From DQ towards DQG, one inequality at a time: uracil (C₄H₄N₂O₂) with C4–O2 at 2 Å, (8e, 8o)

The model geometry is planar Cs, with these bond lengths in Å: C1–O1 1.21; C1–C2 1.45; C1–N2 1.40; C2–C3 1.34; C3–N1 1.36; C4–N1 1.38; C4–O2 1.20; C4–N2 1.37; C2–H1 1.08; C3–H2 1.08; N1–H3 1.01; N2–H4 1.01. Angles: N2–C1–C2 113°, O1–C1–C2 126°, C3–C2–C1 120°, C4–N2–C1 128°, O2–C4–N2 124°, H1–C2–C1 118°, H4–N2–C1 116°, H2–C3–C2 122°, H3–N1–C3 121°. From there C4–O2 is set to 2 Å, the pieces moving rigidly. H is the Coulomb Hamiltonian of 8 electrons in the 8 natural orbitals of a ¹A′ CASSCF/6-31G solution, with 25 inner orbitals (23 a′, 2 a″) kept full. This finite model is defined by its integrals in double precision, and its lower bounds say nothing about the continuum.

Orbitals (Cs labels; main atomic weights):
1 (a″): π(C–O, C–C); O1 2p 35%, C1 2p 28%, C2 2p 21%
2 (a″): π(C2–C3); O1 2p 32%, C2 2p 32%, C3 2p 29%
3 (a″): π(C4–O2); O2 2p 86%, C4 2p 14%
4 (a′): σ(C4–O2); C4 2p 39%, O2 2p 38%
5 (a′): σ*(C4–O2); O2 2p 62%, C4 2p 21%
6 (a″): π*(C–C, C–N, C–O); C4 2p 49%, C2 2p 14%, O2 2p 11%
7 (a″): π*(C–O, C–C, C–N); C3 2p 30%, C1 2p 24%, O1 2p 20%
8 (a″): π*(C–O, C–C, C–N); C1 2p 31%, C2 2p 23%, C3 2p 13%

The determinant Φ with occupations |22220000⟩ lies at −412.0494 hartree. E is H's lowest singlet eigenvalue, in millihartree (mEh) from there, and −E will be called the correlation energy. Starting from the DQ lower bound, how much does each short violated inequality of type G buy?

Energy bounds are rounded outwards (lower ones down, upper ones up). The gaps and percentages that follow come from the printed numbers.

⟨H⟩ is linear in the one- and two-electron density matrices (the moments), so its minimum under conditions that every state obeys is a lower bound, here certified in interval arithmetic. The minimizing moments are called the optimum. With annihilators a, occupations n = a†a and their total N, ⟨B†B⟩ ≥ 0 for any linear combination B of monomials aa (D), a†a† (Q) or a†a (G). The moments are spin-invariant, and obey the sum rules ⟨X(N − 8)⟩ = ⟨XS_z⟩ = 0 for X = 1 or a†a.

Full CI (924 ¹A′ functions) gives a state Ψ with the leading weights |22220000⟩ 0.815, |22111100⟩ 0.043, |22202000⟩ 0.033, |11220011⟩ 0.018, |20220020⟩ 0.016, |22020200⟩ 0.0099 and occupations 1.942, 1.909, 1.888, 1.855, 0.153, 0.113, 0.091, 0.050. Ψ proves E ≤ −173.97 and is numerically exact, so a lower bound's gap to that is its own slack. DQ gives E ≥ −1693.2, a gap of 873% of the correlation energy, and DQG gives E ≥ −188.74 (8.5%, in 0.3 s). Each step below finds a few monomials that expose a violation in the last optimum, imposes the condition on all their combinations (a small block of its matrix), and minimizes again. Progress is given as a share of the way from DQ to DQG. Moments are uncertified, and those of the DQ optimum include the occupations 1.000, 1.000, 1.000, 1.000, 1.000, 1.000, 1.000, 1.000.

Step 1. The optimum violates G on orbitals 5 [σ*(C4–O2)] and 8 [π*(C–O, C–C, C–N)]. For B = a†₅↑a₈↓, B†B = (1−n₅↑)n₈↓ = n₈↓ − n₅↑n₈↓ has the mean 0.022 in Ψ, but −0.937 in that optimum. Then E ≥ −1693.0, up by 0.2, and 0.01% of the way.

Step 2. The optimum violates G on orbitals 1 [π(C–O, C–C)], 4 [σ(C4–O2)], 5 [σ*(C4–O2)] and 8 [π*(C–O, C–C, C–N)]. Take B₁ = a†₄↑a₁↓ and B₂ = a†₅↑a₈↓.
rounded mean of | Ψ | after step 1
B₁†B₁ = n₁↓(1−n₄↑) = n₁↓ − n₁↓n₄↑ | 0.070 | 0.176
B₂†B₂ = (1−n₅↑)n₈↓ = n₈↓ − n₅↑n₈↓ | 0.022 | 0.000
B₁†B₂ = a†₁↓a₄↑a†₅↑a₈↓ = a†₁↓a†₅↑a₈↓a₄↑ | 0.001 | −0.821
In the last column B₂ has a mean square of about zero, which by Cauchy–Schwarz leaves no room for such a cross term. For B = B₁ + B₂, ⟨B†B⟩ = 0.176 + 0.000 − 2×0.821 = −1.466, against 0.094 in Ψ. Then E ≥ −1692.7, up by 0.3, and 0.03% of the way.

Step 3. The optimum violates G on orbitals 2 [π(C2–C3)], 4 [σ(C4–O2)], 5 [σ*(C4–O2)] and 7 [π*(C–O, C–C, C–N)]. Take B₁ = a†₂↑a₄↓ and B₂ = a†₇↑a₅↓.
rounded mean of | Ψ | after step 2
B₁†B₁ = (1−n₂↑)n₄↓ = n₄↓ − n₂↑n₄↓ | 0.042 | 0.092
B₂†B₂ = n₅↓(1−n₇↑) = n₅↓ − n₅↓n₇↑ | 0.071 | 0.042
B₁†B₂ = a†₄↓a₂↑a†₇↑a₅↓ = a†₄↓a†₇↑a₅↓a₂↑ | 0.001 | −0.787
In the last column the cross term's size exceeds the Cauchy–Schwarz limit √(0.092×0.042) = 0.062. For B = B₁ + B₂, ⟨B†B⟩ = 0.092 + 0.042 − 2×0.787 = −1.440, against 0.115 in Ψ. Then E ≥ −1684.1, up by 8.6, and 0.6% of the way.

Step 4. The optimum violates G on orbitals 2 [π(C2–C3)], 4 [σ(C4–O2)], 5 [σ*(C4–O2)] and 8 [π*(C–O, C–C, C–N)]. Take B₁ = a†₅↑a₈↓ and B₂ = a†₄↑a₂↓.
rounded mean of | Ψ | after step 3
B₁†B₁ = (1−n₅↑)n₈↓ = n₈↓ − n₅↑n₈↓ | 0.022 | 0.442
B₂†B₂ = n₂↓(1−n₄↑) = n₂↓ − n₂↓n₄↑ | 0.069 | 0.115
B₁†B₂ = a†₈↓a₅↑a†₄↑a₂↓ = a†₄↑a†₈↓a₅↑a₂↓ | 0.000 | −0.781
In the last column the cross term's size exceeds the Cauchy–Schwarz limit √(0.442×0.115) = 0.225. For B = B₁ + B₂, ⟨B†B⟩ = 0.442 + 0.115 − 2×0.781 = −1.005, against 0.091 in Ψ. Then E ≥ −1681.5, up by 2.6, and 0.8% of the way.

Step 5. The optimum violates G on orbitals 2 [π(C2–C3)], 3 [π(C4–O2)] and 8 [π*(C–O, C–C, C–N)]. Take B₁ = a†₃↑a₂↓ and B₂ = a†₃↑a₈↓.
rounded mean of | Ψ | after step 4
B₁†B₁ = n₂↓(1−n₃↑) = n₂↓ − n₂↓n₃↑ | 0.054 | 0.034
B₂†B₂ = (1−n₃↑)n₈↓ = n₈↓ − n₃↑n₈↓ | 0.003 | −0.053
B₁†B₂ = (1 − n₃↑)a†₂↓a₈↓ | 0.000 | −0.408
The last column's −0.053 for B₂ is already impossible, and the cross term makes it worse. For B = B₁ + B₂, ⟨B†B⟩ = 0.034 − 0.053 − 2×0.408 = −0.835, against 0.057 in Ψ. Then E ≥ −1681.4, up by 0.1, and 0.8% of the way.

Step 6. The optimum violates G on orbitals 1 [π(C–O, C–C)], 3 [π(C4–O2)] and 7 [π*(C–O, C–C, C–N)]. Take B₁ = a†₃↑a₁↓ and B₂ = a†₃↑a₇↓.
rounded mean of | Ψ | after step 5
B₁†B₁ = n₁↓(1−n₃↑) = n₁↓ − n₁↓n₃↑ | 0.055 | −0.110
B₂†B₂ = (1−n₃↑)n₇↓ = n₇↓ − n₃↑n₇↓ | 0.004 | −0.110
B₁†B₂ = (1 − n₃↑)a†₁↓a₇↓ | 0.000 | −0.401
The last column's −0.110 for B₁ is already impossible, and the cross term makes it worse. For B = B₁ + B₂, ⟨B†B⟩ = −0.110 − 0.110 − 2×0.401 = −1.022, against 0.059 in Ψ. Then E ≥ −1680.8, up by 0.6, and 0.8% of the way.

Step 7. The optimum violates G on orbitals 1 [π(C–O, C–C)] and 5 [σ*(C4–O2)]. For B = a†₁↑a₅↓, B†B = (1−n₁↑)n₅↓ = n₅↓ − n₁↑n₅↓ has the mean 0.002 in Ψ, but −0.368 in that optimum. Then E ≥ −1680.1, up by 0.7, and 0.9% of the way.

Step 8. The optimum violates G on orbitals 2 [π(C2–C3)], 4 [σ(C4–O2)] and 8 [π*(C–O, C–C, C–N)]. Take B₁ = a†₄↑a₂↓ and B₂ = a†₄↑a₈↓.
rounded mean of | Ψ | after step 7
B₁†B₁ = n₂↓(1−n₄↑) = n₂↓ − n₂↓n₄↑ | 0.069 | 0.066
B₂†B₂ = (1−n₄↑)n₈↓ = n₈↓ − n₄↑n₈↓ | 0.003 | −0.122
B₁†B₂ = (1 − n₄↑)a†₂↓a₈↓ | 0.000 | 0.427
The last column's −0.122 for B₂ is already impossible, and the cross term makes it worse. For B = B₁ − B₂, ⟨B†B⟩ = 0.066 − 0.122 − 2×0.427 = −0.910, against 0.072 in Ψ. Then E ≥ −1679.1, up by 1.0, and 0.9% of the way.

Step 9. The optimum violates G on orbitals 2 [π(C2–C3)], 5 [σ*(C4–O2)] and 8 [π*(C–O, C–C, C–N)]. Take B₁ = a†₅↑a₈↑ and B₂ = a†₅↑a₂↑.
rounded mean of | Ψ | after step 8
B₁†B₁ = (1−n₅↑)n₈↑ = n₈↑ − n₅↑n₈↑ | 0.022 | −0.058
B₂†B₂ = n₂↑(1−n₅↑) = n₂↑ − n₂↑n₅↑ | 0.881 | −0.077
B₁†B₂ = (1 − n₅↑)a†₈↑a₂↑ | 0.000 | 0.475
The last column's −0.077 for B₂ is already impossible, and the cross term makes it worse. For B = B₁ − B₂, ⟨B†B⟩ = −0.058 − 0.077 − 2×0.475 = −1.085, against 0.903 in Ψ. Then E ≥ −1678.9, up by 0.2, and 1.0% of the way.

Step 10. The optimum violates G on orbitals 1 [π(C–O, C–C)], 3 [π(C4–O2)] and 8 [π*(C–O, C–C, C–N)]. Take B₁ = a†₃↑a₈↓ and B₂ = a†₃↑a₁↓.
rounded mean of | Ψ | after step 9
B₁†B₁ = (1−n₃↑)n₈↓ = n₈↓ − n₃↑n₈↓ | 0.003 | 0.019
B₂†B₂ = n₁↓(1−n₃↑) = n₁↓ − n₁↓n₃↑ | 0.055 | 0.000
B₁†B₂ = (1 − n₃↑)a†₈↓a₁↓ | 0.000 | −0.407
In the last column B₂ has a mean square of about zero, which by Cauchy–Schwarz leaves no room for such a cross term. For B = B₁ + B₂, ⟨B†B⟩ = 0.019 + 0.000 − 2×0.407 = −0.795, against 0.058 in Ψ. Then E ≥ −1674.7, up by 4.2, and 1.2% of the way.

Some later steps, taken in the same way:
step | type | the block's lowest eigenvalue | E ≥ | of the way | gap over −E
15 | G | −0.25 | −1662.6 | 2.0% | 856%
20 | G | −0.32 | −1652.9 | 2.7% | 850%
30 | G | −0.31 | −1632.9 | 4.0% | 839%
40 | G | −0.25 | −1616.4 | 5.1% | 829%

At step 10, withdrawing the block of step 1, 2, 3, 4, 5, 6, 7, 8, 9 or 10 would cost under 0.1, 5.8, 7.1, 1.4, 2.8, 2.9, 0.2, 0.7, 0.1 or 4.2 mEh. After step 40, the whole matrix still has an eigenvalue of −3.0 in G.